Raising a lower bound a few operators at a time: 6 electrons in 5 orbitals of carbamic acid with its C–O4 bond stretched to 3.35 Å, with one electron added

Carbamic acid (CH₃NO₂, SMILES NC(=O)O, with its heavy atoms numbered from the left), with its C–O4 bond stretched from 1.35 to 3.35 Å. Bond lengths in Å: N–C 1.35; C–O3 1.20. We keep 6 electrons in 5 localized RHF/6-31G orbitals, and freeze the other 26. Filled in the mean field: 1 = π(C–O3), 2 = σ(C–O4), 3 = p(O4). Empty: 4 = σ*(O3–C–O4), 5 = π*(N–C–O3).

Let a_p and b_p remove an up and a down electron from orbital p, and E_pq = a_p†a_q + b_p†b_q. Then H = Σ h_pq E_pq + ½ Σ (pq|rs) (E_pq E_rs − δ_qr E_ps) is defined by these rounded integrals, with h_pq = h_qp and (pq|rs) = (qp|rs) = (rs|pq). Any others are set to zero. That can drop small repulsion integrals, apart from their mean field, which we add to h. With that and the rounding, this H is only a model of the active space. Energies are in millihartree.
h11 = −1960, h22 = −2177, h33 = −2421, h44 = −1927, h55 = −1459, h13 = −1, h15 = −49, h24 = −287, h35 = −7
(11|11) = 650, (11|22) = 209, (11|33) = 132, (11|44) = 402, (11|55) = 474, (22|22) = 466, (22|33) = 506, (22|44) = 359, (22|55) = 251, (33|33) = 766, (33|44) = 304, (33|55) = 147, (44|44) = 448, (44|55) = 410, (55|55) = 532
(12|12) = 3, (14|14) = 13, (15|15) = 122, (23|23) = 25, (24|24) = 172, (25|25) = 11, (34|34) = 10, (45|45) = 23
(11|15) = 124, (11|24) = −118, (11|35) = −2, (22|15) = −29, (22|24) = 105, (22|35) = 3, (33|15) = −11, (33|24) = 215, (33|35) = 6, (44|15) = −3, (44|24) = −60, (55|15) = −34, (55|24) = −140, (55|35) = −2
(12|14) = −5, (12|25) = −4, (12|45) = 5, (14|25) = 5, (14|45) = −4, (15|24) = 14, (23|34) = 16, (24|35) = 3, (25|45) = −15

Here we add one electron, and keep the same orbitals and geometry.

E₀ is the lowest energy of this finite-basis H for N↑ = 4 up and N↓ = 3 down electrons. Write u_p = a_p†a_p and d_p = b_p†b_p for the occupations. ⟨H⟩ is linear in the moments, the expectation values of normal-ordered products, which make up the reduced density matrices (RDMs). As H is real, we can take the state to be real, so that a product and its adjoint have the same moment. Minimizing ⟨H⟩ over all values of the moments that meet a chosen set of necessary conditions is a semidefinite program, and gives a lower bound (the variational 2-RDM method, or bootstrap).

The N-representability conditions that we impose are:
- Sum rules: ⟨(N↑ − 4)X⟩ = ⟨(N↓ − 3)X⟩ = 0, where X is 1, a_p†a_q or b_p†b_q.
- Box bounds: a product of occupations has a moment between 0 and 1, and any other moment is within ±0.5.
- ⟨A†A⟩ ≥ 0 for each single operator A that is a product of one or two creators or annihilators.
- The square O†O has ⟨O†O⟩ ≥ 0 for every real combination O of the operators in a chosen basis, so that their moment matrix ⟨A†B⟩ is positive semidefinite. It has a block for each way of changing N↑ and N↓: a†a (with b†b and 1), a†b, b†a, aa, ba, bb, a†a†, a†b†, b†b†, a, b, a† and b†. Complete blocks give the P (pair), Q (hole pair) and G (particle–hole) conditions.

This H is small enough to diagonalize, so we do that first. To make a trial state, we take the main kets of the exact lowest state, and optimize and round their amplitudes. This trial state, which we don't normalize, gives an upper bound. In its kets, pq creates the singlet pair a_p†b_q† + a_q†b_p†, pp creates a_p†b_p†, and a lone p creates a_p†.
ψ = 100|11 22 33 4⟩ − 26|11 33 44 2⟩ − 12|22 33 55 4⟩ − 5|15 22 33 4⟩ + 4|15 33 44 2⟩ + 4|33 44 55 2⟩ − 2|22 33 45 1⟩ + 2|25 33 44 1⟩ − |11 33 55 2⟩
Its energy is U ≈ −7925.418, and its correlation energy, counted from the determinant of its most occupied natural orbitals, is 17.9. The orbitals hold 1.96, 1.93, 2.00, 1.07 and 0.04 electrons. By the gap we mean U minus the lower bound, and by a gain or loss a rise or fall of the lower bound. We also solve with complete blocks beforehand, and use that bound and E₀ to judge our progress and decide when to stop.

We start from the 135 operators that come nearest to annihilating ψ, and add 4 by a quick search that, after each solve, takes the candidate with the highest estimated gain per operator. That gives this basis:
Block a†a: all but the constant, u1, u2, u3, u4, a5†a1, a5†a2, a5†a3, a5†a4, d1, d2, d3, b4†b1, b4†b3, b5†b1, b5†b2 and b5†b3
Block a†b: all but a5†b2, a5†b3 and a5†b4
Block b†a: all but b4†a1, b4†a2, b4†a3, b4†a4, b5†a1, b5†a2, b5†a3 and b5†a4
Block aa: a5a1, a5a2, a5a3, a5a4
Block ba: all but b1a1, b2a1, b3a1, b1a2, b3a2, b1a3, b2a3, b3a3, b1a4 and b3a4
Block bb: all but b2b1, b3b1 and b3b2
Block a†b†: all but a5†b2†, a5†b4† and a5†b5†
Block b†b†: all but b2†b5† and b4†b5†
Block a: a5
Block b: b4, b5
Block a†: all but a5†
Block b†: b1†, b2†, b3†
The bound is then −7946.01.

At each step we look for single operators or small groups that would rule out the current minimizer, and shortlist them, mainly by cheap estimates that use ψ. We try each candidate by solving again, and keep the one that raises the bound most per operator. Those that we show or work through are picked afterwards: the winner, and a sample that favours large gains and violations. Choices are made before rounding, and ties or very near ties are broken arbitrarily. Gains, losses and computed bounds follow from the rounded gaps, so a very small gain or loss shows as zero. Moments, matrix entries, weights and other diagnostics are each rounded from unrounded values, so they can disagree in the last digits, or show as zero when small. Numbers are computed in floating point unless they are called proved. Proved bounds are rounded outwards, and the windows between them come from the printed numbers, as do percentages. By the minimizer we mean the optimal moments, taken near their analytic centre if they aren't unique.

The dual solution is a certificate: it writes ⟨H⟩ as the bound plus nonnegative terms, such as weighted squares. A term's slack is its value in ψ, so the slacks add up to the gap and show where the bound, or ψ, falls short. In a tight certificate, an operator's square can therefore have a large weight only if the operator nearly annihilates ψ. A certificate's split into squares isn't unique, so squares that we quote in different places can come from different splits.

Step 1. The gap is 20.59. We try 29 candidates.
As a check, we then solve for each operator not yet in block a†a, with these gains: the constant → 1.65; u1 → 3.29; u2 → 1.61; u3 → 1.89; u4 → 1.84; a5†a1 → 4.50; a5†a2 → 0.10; a5†a3 → 0.04; a5†a4 → 0.25; d1 → 1.46; d2 → 2.01; d3 → 1.48; b4†b1 → 0.02; b4†b3 → 0.86; b5†b1 → 4.39; b5†b2 → 1.17; b5†b3 → 0.78.
And for each not yet in block a†b: a5†b2 → 5.05; a5†b3 → 0.99; a5†b4 → 4.41.
And for each not yet in block b†a: b4†a1 → 0.26; b4†a2 → 0.00; b4†a3 → 0.01; b4†a4 → 0.00; b5†a1 → 2.68; b5†a2 → 0.95; b5†a3 → 0.83; b5†a4 → 1.16.
And for each not yet in block ba: b1a1 → 2.08; b2a1 → 0.31; b3a1 → 0.95; b1a2 → 0.04; b3a2 → 0.62; b1a3 → 0.00; b2a3 → 0.22; b3a3 → 0.63; b1a4 → 0.06; b3a4 → 0.63.
And for each not yet in block bb: b2b1 → 0.10; b3b1 → 0.70; b3b2 → 0.97.
And for each not yet in block a†b†: a5†b2† → 0.94; a5†b4† → 0.24; a5†b5† → 8.78.
The best of these is also the best of our candidates. We keep a5†b5†, which puts a pair into π*(N–C–O3). To see why a1†b1† and a5†b5† go together, note that a1†b1†|22 33 55 4⟩ = a5†b5†|11 22 33 4⟩. These kets have amplitudes −12 and 100 in ψ, so they cancel in a1†b1† + 0.12 a5†b5†. Its square averages to 0.00007 in ψ, against 0.015 for a1†b1† alone. The new certificate has a5†b5† in the square of a1†b1† + 0.24 a5†b1† + 0.17 a5†b5† − 0.14 a4†b2† + …, with weight 375, and its cross terms with a5†b5† supply 129 of the coefficient 244 of ⟨a1†b1†b5a5⟩ in ⟨H⟩.

Step 2. The gap is 11.81. We try 31 candidates, and show 12.
Slack in each block or other part of the certificate, leaving out any that rounds to zero: a†a 7.6, a†b 1.5, b†a 0.3, ba 0.4, bb 0.4, a†b† 1.6.
Terms with most slack, taking at most one from each block: the square of a1†a5 + 0.76 b1†b5 + 0.27 d4 + 0.25 b2†b4 + … with weight 82 has 4.4; the square of a1†b1† + 0.35 a2†b2† + 0.24 a5†b1† + 0.19 a5†b5† + … with weight 270 has 1.5; the square of a1†b5 + 0.22 a2†b4 − 0.21 a5†b1 − 0.14 a4†b4 + … with weight 239 has 1.2.
(a) The minimizer has ⟨u3u4⟩ = 0.86 (1.00 in ψ), ⟨u3a2†a4⟩ = −0.048 (0.00 in ψ; coefficient 398 in ⟨H⟩, counting every term with this moment), ⟨u2u3⟩ = 0.91 (1.00 in ψ), ⟨u2⟩ = 0.97, ⟨u3⟩ = 0.938, ⟨u4⟩ = 0.92 and ⟨a2†a4⟩ = 0.014. For O = a2†a3† − a3†a4†,
⟨O†O⟩ = [1 − ⟨u2⟩ − ⟨u3⟩ + ⟨u2u3⟩] + [1 − ⟨u3⟩ − ⟨u4⟩ + ⟨u3u4⟩] − 2[⟨a2†a4⟩ − ⟨u3a2†a4⟩] = 0.002 + 0.002 − 0.124 = −0.120, against 0 in ψ.
Adding a2†a3† and a3†a4† gains 6.01.
(b) The minimizer has ⟨b1†b4†b5b2⟩ = −0.011 (0.003 in ψ; coefficient −18 in ⟨H⟩) and ⟨d2d4⟩ = 0.011 (0.001 in ψ). For A = b2†b4, B = b1†b5 and C = u2,
⟨A†A⟩ = ⟨d4⟩ − ⟨d2d4⟩ = 0.069
⟨A†B⟩ = −⟨b1†b4†b5b2⟩ = 0.0114, ⟨B†B⟩ = ⟨d5⟩ − ⟨d1d5⟩ = 0.018
⟨A†C⟩ = ⟨u2b2†b4⟩ = 0.248, ⟨B†C⟩ = ⟨u2b1†b5⟩ = −0.021, ⟨C†C⟩ = ⟨u2⟩ = 0.97
So O = A − 0.7B − 0.3C has ⟨O†O⟩ = −0.0085, against 0.0091 in ψ.
Adding u2 gains 0.47.
Gains from other candidates: u1 and u3 → 5.75; u3 → 0.31; u3 and d2 → 4.99; u4 → 0.95; b5†b1 → 2.51; a5†b2 → 1.25; b2a1 → 0.11; a1†a2† and a1†a4† → 4.41; a5†b2† → 1.29; a5†b4† → 1.21.
We keep a2†a3† and a3†a4†.

Step 3. The gap is 5.80. We try 29 candidates, and show 12.
Slack by part: a†a 3.9, a†b 0.6, b†a 0.1, ba 0.4, bb 0.1, a†b† 0.7.
(a) The minimizer has ⟨a1†b2†b4a5⟩ = −0.11 (−0.04 in ψ; coefficient 28 in ⟨H⟩) and ⟨u1u5⟩ = 0.006 (0.001 in ψ). For A = a1†a5, B = b4†b2 and C = b5†b1,
⟨A†A⟩ = ⟨u5⟩ − ⟨u1u5⟩ = 0.022
⟨A†B⟩ = ⟨a1†b2†b4a5⟩ = −0.106, ⟨B†B⟩ = ⟨d2⟩ − ⟨d2d4⟩ = 0.92
⟨A†C⟩ = ⟨a1†b1†b5a5⟩ = −0.142, ⟨B†C⟩ = −⟨b1†b4†b5b2⟩ = 0.00, ⟨C†C⟩ = ⟨d1⟩ − ⟨d1d5⟩ = 0.97
So O = A + 0.11B + 0.1C has ⟨O†O⟩ = −0.0089, against 0.0078 in ψ.
Adding b5†b1 gains 3.03.
(b) The minimizer has ⟨d1d4⟩ = 0.054 (0.063 in ψ), ⟨d1b2†b4⟩ = 0.245 (0.240 in ψ; coefficient −226 in ⟨H⟩) and ⟨d1d2⟩ = 0.91. For O = b4b1 − 0.3 b2b1,
⟨O†O⟩ = ⟨d1d4⟩ + 0.09⟨d1d2⟩ − 0.6⟨d1b2†b4⟩ = 0.0540 + 0.0819 − 0.1470 = −0.0111, against 0.0020 in ψ.
Adding b2b1 gains 0.74.
(c) The minimizer has ⟨d2d4⟩ = 0.009 (0.001 in ψ) and ⟨d2a1†a5⟩ = 0.00 (−0.04 in ψ; coefficient −58 in ⟨H⟩). For A = b2†b4, B = a1†a5 and C = d2,
⟨A†A⟩ = ⟨d4⟩ − ⟨d2d4⟩ = 0.0625
⟨A†B⟩ = ⟨a1†b4†b2a5⟩ = −0.011, ⟨B†B⟩ = ⟨u5⟩ − ⟨u1u5⟩ = 0.02
⟨A†C⟩ = ⟨b2†b4⟩ = 0.250, ⟨B†C⟩ = ⟨d2a1†a5⟩ = −0.004, ⟨C†C⟩ = ⟨d2⟩ = 0.93
So O = A + 0.3B − 0.3C has ⟨O†O⟩ = −0.0079, against 0.0057 in ψ.
Adding d2 gains 0.30.
Gains from other candidates: the constant → 0.26; a5†a1 → 2.55; a5†a1, d2 and b5†b1 → 4.92; d1 → 0.36; d2 and b5†b1 → 4.21; b4†b1 → 0.50; a5†b2 → 1.05; b1a1 → 0.54; a5†b4† → 0.84.
We keep b5†b1, which moves an electron from π(C–O3) to π*(N–C–O3). Note that a1†a5|22 33 55 4⟩ = b5†b1|11 22 33 4⟩. These kets have amplitudes −12 and 100 in ψ, so they cancel in a1†a5 + 0.12 b5†b1. Its square averages to 0.0039 in ψ, against 0.018 for a1†a5 alone. The new certificate has b5†b1 in the square of a1†a5 + 0.48 b1†b5 − 0.41 u5 + 0.15 b5†b1 + …, with weight 227, and its cross terms with b5†b1 supply 70 of the coefficient 244 of ⟨a1†b1†b5a5⟩ in ⟨H⟩.

Step 4. The gap is 2.768. We try 29 candidates, and show 8.
Terms with most slack: the square of a1†a5 + 0.51 b1†b5 − 0.44 u5 + 0.29 d5 + … with weight 220 has 1.4.
(a) The minimizer has ⟨a1†b4†b2a5⟩ = 0.011 (−0.010 in ψ; coefficient 28 in ⟨H⟩), ⟨u3⟩ = 1, ⟨u5⟩ = 0.026, ⟨d4⟩ = 0.066, ⟨u1u5⟩ = 0.005, ⟨d2d4⟩ = 0.007, ⟨u3a1†a5⟩ = −0.053 and ⟨u3b2†b4⟩ = 0.243. For O = b2†b4 − 0.7 a1†a5 − 0.3 u3,
⟨O†O⟩ = [⟨d4⟩ − ⟨d2d4⟩] + 0.49[⟨u5⟩ − ⟨u1u5⟩] + 0.09⟨u3⟩ − 1.4⟨a1†b4†b2a5⟩ − 0.6⟨u3b2†b4⟩ + 0.42⟨u3a1†a5⟩ = 0.059 + 0.010 + 0.090 − 0.015 − 0.146 − 0.022 = −0.024, against 0.0092 in ψ.
Adding u3 gains 1.155.
(b) The minimizer has ⟨u1⟩ = 0.9790, ⟨u1d2⟩ = 0.9190, ⟨u1d4⟩ = 0.061 and ⟨u1b2†b4⟩ = 0.2383. For O = b2†a1 + 0.26 b4†a1,
⟨O†O⟩ = [⟨u1⟩ − ⟨u1d2⟩] + 0.0676[⟨u1⟩ − ⟨u1d4⟩] − 0.52⟨u1b2†b4⟩ = 0.06000 + 0.06206 − 0.12392 = −0.00186, against 0.00023 in ψ.
Adding b4†a1 gains 0.778.
(c) The minimizer has ⟨d2⟩ = 0.94, ⟨b2†b4⟩ = 0.243 and ⟨d2a1†a5⟩ = −0.040. For O = b2†b4 − 0.6 a1†a5 − 0.3 d2,
⟨O†O⟩ = [⟨d4⟩ − ⟨d2d4⟩] + 0.36[⟨u5⟩ − ⟨u1u5⟩] + 0.09⟨d2⟩ − 1.2⟨a1†b4†b2a5⟩ − 0.6⟨b2†b4⟩ + 0.36⟨d2a1†a5⟩ = 0.059 + 0.008 + 0.085 − 0.013 − 0.146 − 0.014 = −0.021, against 0.0052 in ψ.
Adding d2 gains 1.174.
Gains from other candidates: u4 → 1.148; a5†b2 → 0.508; b1a1 → 0.396; b2a1 → 0.674; b4†b5† → 0.056.
We keep d2, which counts the down electrons in σ(C–O4). Note that b2†b4|11 33 44 2⟩ = −d2|11 22 33 4⟩. These kets have amplitudes −26 and 100 in ψ, so they cancel in b2†b4 − 0.26 d2. Its square averages to 0.00093 in ψ, against 0.065 for b2†b4 alone. The new certificate has d2 in the square of b2†b4 + 0.44 d4 − 0.43 a1†a5 − 0.27 d2 + …, with weight 88.

Step 5. The gap is 1.594. We try 29 candidates.
Terms with most slack: the square of a1†a5 + 0.38 b2†b4 − 0.3 u5 + 0.29 a2†a4 + … with weight 244 has 0.57; the square of a1†b1† + 0.83 a2†b2† − 0.44 a4†b2† − 0.29 a5†b3† + … with weight 87 has 0.16; the square of b4a4 − 0.6 b4a2 − 0.48 b5a1 + 0.37 b5a5 + … with weight 73 has 0.12.
The off-diagonal moments that lower the minimizer's energy most, relative to ψ, are ⟨a1†a5⟩ = −0.039 (−0.051 in ψ; coefficient −98 in ⟨H⟩), ⟨a2†a4⟩ = 0.0023 (0.0004 in ψ; coefficient −574 in ⟨H⟩) and ⟨u1b1†b5⟩ = −0.036 (−0.032 in ψ; coefficient 248 in ⟨H⟩).
As a check, we then solve for each operator not yet in block a†a, with these gains: the constant → 0.022; u1 → 0.041; u2 → 0.020; u3 → 0.020; u4 → 0.014; a5†a1 → 0.713; a5†a2 → 0.018; a5†a3 → 0.003; a5†a4 → 0.078; d1 → 0.018; d3 → 0.023; b4†b1 → 0.110; b4†b3 → 0.000; b5†b2 → 0.110; b5†b3 → 0.015.
And for each not yet in block a†b: a5†b2 → 0.422; a5†b3 → 0.025; a5†b4 → 0.258.
And for each not yet in block b†a: b4†a1 → 0.107; b4†a2 → 0.000; b4†a3 → 0.000; b4†a4 → 0.000; b5†a1 → 0.074; b5†a2 → 0.000; b5†a3 → 0.000; b5†a4 → 0.000.
And for each not yet in block ba: b1a1 → 0.320; b2a1 → 0.092; b3a1 → 0.007; b1a2 → 0.000; b3a2 → 0.000; b1a3 → 0.000; b2a3 → 0.000; b3a3 → 0.000; b1a4 → 0.000; b3a4 → 0.000.
And for each not yet in block a†a†: a1†a2† → 0.000; a1†a3† → 0.000; a1†a4† → 0.003; a1†a5† → 0.000; a2†a4† → 0.000; a2†a5† → 0.001; a3†a5† → 0.000; a4†a5† → 0.000.
The best of these is also the best of our candidates. We keep a5†a1, which moves an electron from π(C–O3) to π*(N–C–O3). Note that b1†b5|22 33 55 4⟩ = a5†a1|11 22 33 4⟩. These kets have amplitudes −12 and 100 in ψ, so they cancel in b1†b5 + 0.12 a5†a1. Its square averages to 0.0013 in ψ, against 0.016 for b1†b5 alone.

Step 6. The gap is 0.881. We try 29 candidates, and show 9.
Slack by part: a†a 0.50, a†b 0.07, ba 0.12, a†b† 0.18, b†b† 0.01.
(a) The minimizer has ⟨a4†b2†b5a5⟩ = 0.033 (0.009 in ψ; coefficient −30 in ⟨H⟩) and ⟨u4d5⟩ = 0.0169 (0.0159 in ψ). For A = a4†b5 and B = a5†b2,
⟨A†A⟩ = ⟨d5⟩ − ⟨u4d5⟩ = 0.0002
⟨A†B⟩ = −⟨a4†b2†b5a5⟩ = −0.033, ⟨B†B⟩ = ⟨d2⟩ − ⟨u5d2⟩ = 0.92
So O = A + 0.04B has ⟨O†O⟩ = −0.0010, against 0.00083 in ψ.
Adding a5†b2 gains 0.263.
(b) The minimizer has ⟨u5⟩ = 0.023 (0.019 in ψ). For A = a1†a5†, B = a2†a4† and C = a3†a5†,
⟨A†A⟩ = 1 − ⟨u1⟩ − ⟨u5⟩ + ⟨u1u5⟩ = 0
⟨A†B⟩ = ⟨a1†a5†a4a2⟩ = 0.00013, ⟨B†B⟩ = 1 − ⟨u2⟩ − ⟨u4⟩ + ⟨u2u4⟩ = 0
⟨A†C⟩ = −⟨a1†a3⟩ + ⟨u5a1†a3⟩ = −0.00009, ⟨B†C⟩ = ⟨a2†a4†a5a3⟩ = 0, ⟨C†C⟩ = 1 − ⟨u3⟩ − ⟨u5⟩ + ⟨u3u5⟩ = 0
So O = A − 0.8B + 0.6C has ⟨O†O⟩ = −0.00032, against 0 in ψ.
Adding a1†a5†, a2†a4† and a3†a5† gains 0.005, though none of them helps alone.
Gains from other candidates: u3 → 0.007; a5†a4 → 0.036; b4†b1 → 0.225; b5†b2 → 0.241; a5†b2 and a5†b4 → 0.477; b1a1 → 0.198; a5†b2† → 0.121.
We keep a5†b2, which moves an electron from σ(C–O4) to π*(N–C–O3) and flips its spin.

Step 7. The gap is 0.618. We try 28 candidates, and show 10.
(a) The minimizer has ⟨d1d4⟩ = 0.0621 (0.0635 in ψ), ⟨d1b2†b4⟩ = 0.2427 (0.2404 in ψ; coefficient −226 in ⟨H⟩) and ⟨d1d2⟩ = 0.921. For O = b4b1 − 0.26 b2b1,
⟨O†O⟩ = ⟨d1d4⟩ + 0.0676⟨d1d2⟩ − 0.52⟨d1b2†b4⟩ = 0.06210 + 0.06226 − 0.12620 = −0.00184, against 0.00067 in ψ.
Adding b2b1 gains 0.087.
(b) The minimizer has ⟨d1b2†b4⟩ = 0.2427 (0.2404 in ψ; coefficient −226 in ⟨H⟩) and ⟨b1†b4†b5b2⟩ = 0.0014 (0.0028 in ψ; coefficient −18 in ⟨H⟩). For A = b2†b1, B = b4†b5 and C = b4†b1,
⟨A†A⟩ = ⟨d1⟩ − ⟨d1d2⟩ = 0.0621
⟨A†B⟩ = ⟨b1†b4†b5b2⟩ = 0.0014, ⟨B†B⟩ = ⟨d5⟩ − ⟨d4d5⟩ = 0.012
⟨A†C⟩ = −⟨d1b2†b4⟩ = −0.2427, ⟨B†C⟩ = ⟨b1†b5⟩ − ⟨d4b1†b5⟩ = −0.019, ⟨C†C⟩ = ⟨d1⟩ − ⟨d1d4⟩ = 0.921
So O = A + 0.3B + 0.27C has ⟨O†O⟩ = −0.0030, against 0.00019 in ψ.
Adding b4†b1 gains 0.156.
(c) The minimizer has ⟨d4d5⟩ = 0.006 (0.002 in ψ) and ⟨b2†b4⟩ = 0.2477 (0.2453 in ψ; coefficient −574 in ⟨H⟩). For A = b5†b4, B = b1†b2 and C = b5†b2,
⟨A†A⟩ = ⟨d4⟩ − ⟨d4d5⟩ = 0.0621
⟨A†B⟩ = ⟨b1†b4†b5b2⟩ = 0.0014, ⟨B†B⟩ = ⟨d2⟩ − ⟨d1d2⟩ = 0.011
⟨A†C⟩ = ⟨b2†b4⟩ − ⟨d5b2†b4⟩ = 0.2426, ⟨B†C⟩ = −⟨d2b1†b5⟩ = 0.019, ⟨C†C⟩ = ⟨d2⟩ − ⟨d2d5⟩ = 0.921
So O = A + 0.3B − 0.27C has ⟨O†O⟩ = −0.0030, against 0.00094 in ψ.
Adding b5†b2 gains 0.262.
Gains from other candidates: a5†a4 → 0.012; d1 → 0.004; a5†b3 → 0.012; a5†b4 → 0.214; b1a1 → 0.027; a1†a4† → 0.002; a5†b2† → 0.070.
We keep b5†b2, which moves an electron from σ(C–O4) to π*(N–C–O3). Note that b5†b4|11 33 44 2⟩ = −b5†b2|11 22 33 4⟩. These kets have amplitudes −26 and 100 in ψ, so they cancel in b5†b4 − 0.26 b5†b2. Its square averages to 0.0015 in ψ, against 0.064 for b5†b4 alone. The new certificate has b5†b2 in the square of b5†b4 + 0.6 b2†b5 + 0.29 b4†b5 − 0.27 b5†b2 + …, with weight 182, and its cross terms with b5†b2 supply −100 of the coefficient −574 of ⟨b2†b4⟩ in ⟨H⟩.

With 8 operators added, the bound is −7925.774 and the gap is 0.356. We stop here, because little is left to gain in this way.

Gains from completing one block: a†a → 0.073; a†b → 0.072; b†a → 0.053; aa → 0.000; ba → 0.032; bb → 0.005; a†a† → 0.005; a†b† → 0.087; b†b† → 0.006.
Completing every block, which gives all of P, Q and G, would leave a gap of 0.217. Adding the T1 and T2 conditions as well, ⟨O†O + OO†⟩ ≥ 0 for every cubic O, would leave 0.202.

To see which of the first 6 choices still matter, we take each out of the final basis in turn:
operators | gain when added | loss if removed now
a5†b5† | 8.78 | 2.549
a2†a3†, a3†a4† | 6.01 | 5.30
b5†b1 | 3.03 | 0.703
d2 | 1.174 | 0.426
a5†a1 | 0.713 | 0.553
a5†b2 | 0.263 | 0.284

The sum-of-squares certificate for the conditions that we chose, rounded to rational numbers and verified in exact arithmetic, proves E₀ ≥ −7925.775. These are some of its main squares:
weight | operator | slack
381 | a1†b1† + 0.46 a5†b1† + 0.12 a1†b5† + 0.1 a5†b5† + … | 0.002
283 | a1†a5 + 0.59 b1†b5 − 0.19 u5 + 0.13 b5†b1 + … | 0.070
262 | a1†b5 − 0.26 a1†b1 + 0.12 a2†b4 − 0.11 a5†b1 + … | 0.002
183 | b5†b4 + 0.59 b2†b5 + 0.28 b4†b5 − 0.27 b5†b2 + … | 0.043
44 | a1†b5† + 0.88 a4†b2† − 0.71 a4†b4† − 0.38 a5†b3† + … | 0.014
42 | b1†b5 + 0.87 b2†b4 + 0.49 d4 − 0.48 u5 + … | 0.016
Since a5†b1† puts an electron into the nearly full π(C–O3), it nearly annihilates ψ, and its square averages to only 0.0012 there.

With the trial state, we have proved −7925.775 ≤ E₀ ≤ −7925.418, a window of 0.357, or 2.0% of ψ's correlation energy. Our earlier diagonalization gave E₀ ≈ −7925.620, so the lower bound is off by 0.155 and the upper by 0.202.